Shifting the density of three strictly correlated atoms on 10 sites of a simple cubic lattice

A finite lattice model has three atoms, at most one per site. The sites are A (0,2,0), B (1,2,0), C (1,3,0), D (0,0,1), E (0,1,1), F (1,1,1), G (1,2,1), H (0,3,1), J (0,2,2), K (1,2,2). The soft-core pair energy 200/(1 + r⁶/27) is rounded to w = 193, 154, 100, 59, 36, 22, 7, 4 at squared distances r² = 1, 2, 3, 4, 5, 6, 9, 11. For 0 ≤ x ≤ 0.5 the mean occupations are ρ = A 0.3, B 0.2, C 0.2, D 0.5, E 0.2, F 0.5 − x, G 0.5, H 0.1 + x, J x, K 0.5 − x. A plan is a mixture of configurations (lists of occupied sites) with these means, and V(x) is the least mean repulsion of any plan.

The pair energies are
    B   C  D   E   F   G   H   J   K
A 193 154 36 154 100 154 154  59  36
B     193 22 100 154 193 100  36  59
C          4  22  36 154 154  22  36
D            193 154  36   7  36  22
E                193 154  59 154 100
F                    193  36 100 154
G                        154 154 193
H                            154 100
J                                193

Lower bounds. For a potential u on the sites, let c be the least of repulsion minus summed u over the 120 configurations. Averaging over a plan gives V(x) ≥ c + Σ u_i ρ_i(x), a line of slope u_H + u_J − u_F − u_K. Each u below is optimal at the stated x, and a configuration that attains c is in brackets.
1. At x = 0, u = (92, 117, 0, 14, 170, 226, 265, 37, 77, 117) has c = 226 − 371 = −145 (ADG) and Σuρ = 399.7 − 229x, so V ≥ 254.7 − 229x.
2. At x = 0.5, u = (186, 149, 104, 0, 149, 109, 236, 196, 180, 140) has c = 235 − 470 = −235 (ACJ) and Σuρ = 398.3 + 127x, so V ≥ 163.3 + 127x.
3. Lines 1 and 2 cross at x ≈ 0.26, where u = (186, 194, 85, 0, 157, 181, 289, 157, 141, 157) has c = 288 − 537 = −249 (ABK) and Σuρ = 472.2 − 40x, so V ≥ 223.2 − 40x.
4. Lines 1 and 3 cross at x ≈ 0.17, where u = (94, 103, 2, 0, 156, 186, 251, 65, 89, 119) has c = 226 − 345 = −119 (ADG) and Σuρ = 364.9 − 151x, so V ≥ 245.9 − 151x.
5. Lines 2 and 3 cross at x ≈ 0.36, where u = (187.5, 150.5, 104, 0, 147.5, 110.5, 236, 158.5, 141, 104) has c = 235 − 432.5 = −197.5 (ACJ) and Σuρ = 377.75 + 85x, so V ≥ 180.25 + 85x.
6. Lines 1 and 4 cross at x ≈ 0.11, where u = (86, 103, 2, 0, 156, 204, 251, 39, 63, 111) has c = 226 − 337 = −111 (ADG) and Σuρ = 364.9 − 213x, so V ≥ 253.9 − 213x.
7. Lines 3 and 4 cross at x ≈ 0.20, where u = (186, 194, 85, 0, 157, 186, 289, 157, 136, 157) has c = 288 − 537 = −249 (ABK) and Σuρ = 474.7 − 50x, so V ≥ 225.7 − 50x.
8. Lines 3 and 5 cross at x ≈ 0.34, where u = (170, 170, 69, 0, 165, 165, 273, 141, 141, 141) has c = 226 − 443 = −217 (ADG) and Σuρ = 435.4 − 24x, so V ≥ 218.4 − 24x.
9. Lines 2 and 5 cross at x ≈ 0.40, where u = (187.5, 150.5, 104, 0, 147.5, 110.5, 236, 196, 178.5, 141.5) has c = 235 − 470 = −235 (ACJ) and Σuρ = 400.25 + 122.5x, so V ≥ 165.25 + 122.5x.
10. Lines 4 and 6 cross at x ≈ 0.13, where u = (94, 103, 2, 0, 156, 196, 251, 55, 79, 119) has c = 226 − 345 = −119 (ADG) and Σuρ = 368.9 − 181x, so V ≥ 249.9 − 181x.

Upper bounds. At both ends, and wherever the highest line changes, a plan attains it:
x = 0: 0.2 AFK + 0.2 CEF + 0.2 DGK + 0.1 ADG + 0.1 BDG + 0.1 BDK + 0.1 FGH costs 0.2·290 + 0.2·251 + 0.2·251 + 0.1·226 + 0.1·251 + 0.1·103 + 0.1·383 = 254.7.
Lines 1 and 6, x = 0.8/16 = 0.05: 0.2 ADG + 0.15 BDK + 0.15 CEF + 0.15 DGK + 0.15 FGH + 0.1 AFK + 0.05 BEK + 0.05 CFJ costs 0.2·226 + 0.15·103 + 0.15·251 + 0.15·251 + 0.15·383 + 0.1·290 + 0.05·259 + 0.05·158 = 243.25.
Lines 6 and 10, x = 4/32 = 0.125: 0.275 ADG + 0.15 BDK + 0.15 FGH + 0.125 CFJ + 0.075 CEK + 0.075 DGK + 0.075 EFH + 0.05 BEK + 0.025 AFK costs 0.275·226 + 0.15·103 + 0.15·383 + 0.125·158 + 0.075·158 + 0.075·251 + 0.075·288 + 0.05·259 + 0.025·290 = 227.275.
Lines 10 and 4, x = 4/30 = 2/15: 4/15 ADG + 1/6 FGH + 2/15 BDK + 2/15 CFJ + 1/15 BEK + 1/15 CEK + 1/15 DGK + 1/15 EFH + 1/30 ADK costs (4/15)·226 + (1/6)·383 + (2/15)·103 + (2/15)·158 + (1/15)·259 + (1/15)·158 + (1/15)·251 + (1/15)·288 + (1/30)·94 = 6773/30.
Lines 4 and 7, x = 20.2/101 = 0.2: 0.2 ADG + 0.2 BEK + 0.2 CFJ + 0.2 DGH + 0.1 ADK + 0.1 FGH costs 0.2·226 + 0.2·259 + 0.2·158 + 0.2·197 + 0.1·94 + 0.1·383 = 215.7.
Lines 7 and 3, x = 2.5/10 = 0.25: 0.3 DGH + 0.2 CFJ + 0.15 ADG + 0.15 BEK + 0.05 ADK + 0.05 AFJ + 0.05 AGK + 0.05 BEH costs 0.3·197 + 0.2·158 + 0.15·226 + 0.15·259 + 0.05·94 + 0.05·259 + 0.05·383 + 0.05·259 = 213.2.
Lines 3 and 8, x = 4.8/16 = 0.3: 0.3 DGH + 0.2 CFJ + 0.1 ADG + 0.1 ADK + 0.1 AGJ + 0.1 BEH + 0.1 BEK costs 0.3·197 + 0.2·158 + 0.1·226 + 0.1·94 + 0.1·367 + 0.1·259 + 0.1·259 = 211.2.
Lines 8 and 5, x = 38.15/109 = 0.35: 0.3 DGH + 0.15 AGJ + 0.15 BEH + 0.15 CFJ + 0.1 ADK + 0.05 ADG + 0.05 BDJ + 0.05 CEK costs 0.3·197 + 0.15·367 + 0.15·259 + 0.15·158 + 0.1·94 + 0.05·226 + 0.05·94 + 0.05·158 = 210.
Lines 5 and 9, x = 15/37.5 = 0.4: 0.35 DGH + 0.15 AGJ + 0.15 BEH + 0.1 CFJ + 0.05 ACJ + 0.05 ADJ + 0.05 ADK + 0.05 BDJ + 0.05 CEK costs 0.35·197 + 0.15·367 + 0.15·259 + 0.1·158 + 0.05·235 + 0.05·131 + 0.05·94 + 0.05·94 + 0.05·158 = 214.25.
Lines 9 and 2, x = 1.95/4.5 = 13/30: 11/30 DGH + 2/15 AGJ + 2/15 BEH + 0.1 ADJ + 1/15 ACJ + 1/15 CEK + 1/15 CFJ + 1/30 BDJ + 1/30 BHJ costs (11/30)·197 + (2/15)·367 + (2/15)·259 + 0.1·131 + (1/15)·235 + (1/15)·158 + (1/15)·158 + (1/30)·94 + (1/30)·290 = 655/3.
x = 0.5: 0.4 DGH + 0.1 ACJ + 0.1 ADJ + 0.1 AGJ + 0.1 BEH + 0.1 BHJ + 0.1 CEJ costs 0.4·197 + 0.1·235 + 0.1·131 + 0.1·367 + 0.1·259 + 0.1·290 + 0.1·198 = 226.8.
Mixing neighbouring plans attains it in between, so V is exact throughout. Its greatest sag below its end-to-end chord is 27.84, and relative to that the largest gap was 61% with 2 lines, 15% with 3, 6.8% with 4, 3.6% with 5, 2.5% with 6 or 7, 0.48% with 8 and 0.46% with 9.

At a kink two potentials are optimal, so their difference stops a combination of counts n from fluctuating:
x | slope | in every optimal plan
0.05 | −229 → −213 | 2n(CH) + n(AK) − n(F) = 1
0.125 | −213 → −181 | 2n(HJ) + n(AK) − n(F) = 1
2/15 | −181 → −151 | n(HJ) − n(F) = 0
0.2 | −151 → −50 | 92n(AH) + 91n(B) + 83n(C) + 47n(J) + 38n(GK) + n(E) = 130, and also n(BDF) = 1
0.25 | −50 → −40 | n(J) − n(F) = 0
0.3 | −40 → −24 | 3n(E) + 2n(DJ) − n(B) = 2, and also n(BDJ) = 1
0.35 | −24 → 85 | 144n(C) + 109n(AH) + 74n(DJ) + 39n(E) + 35n(B) − 35n(F) = 183, and also n(BFGK) = 1
0.4 | 85 → 122.5 | n(HJK) = 1
13/30 | 122.5 → 127 | 2n(EJ) + n(CDGH) = 3
For any bias b between −24 and 85, V(x) − bx is least at x = 0.35.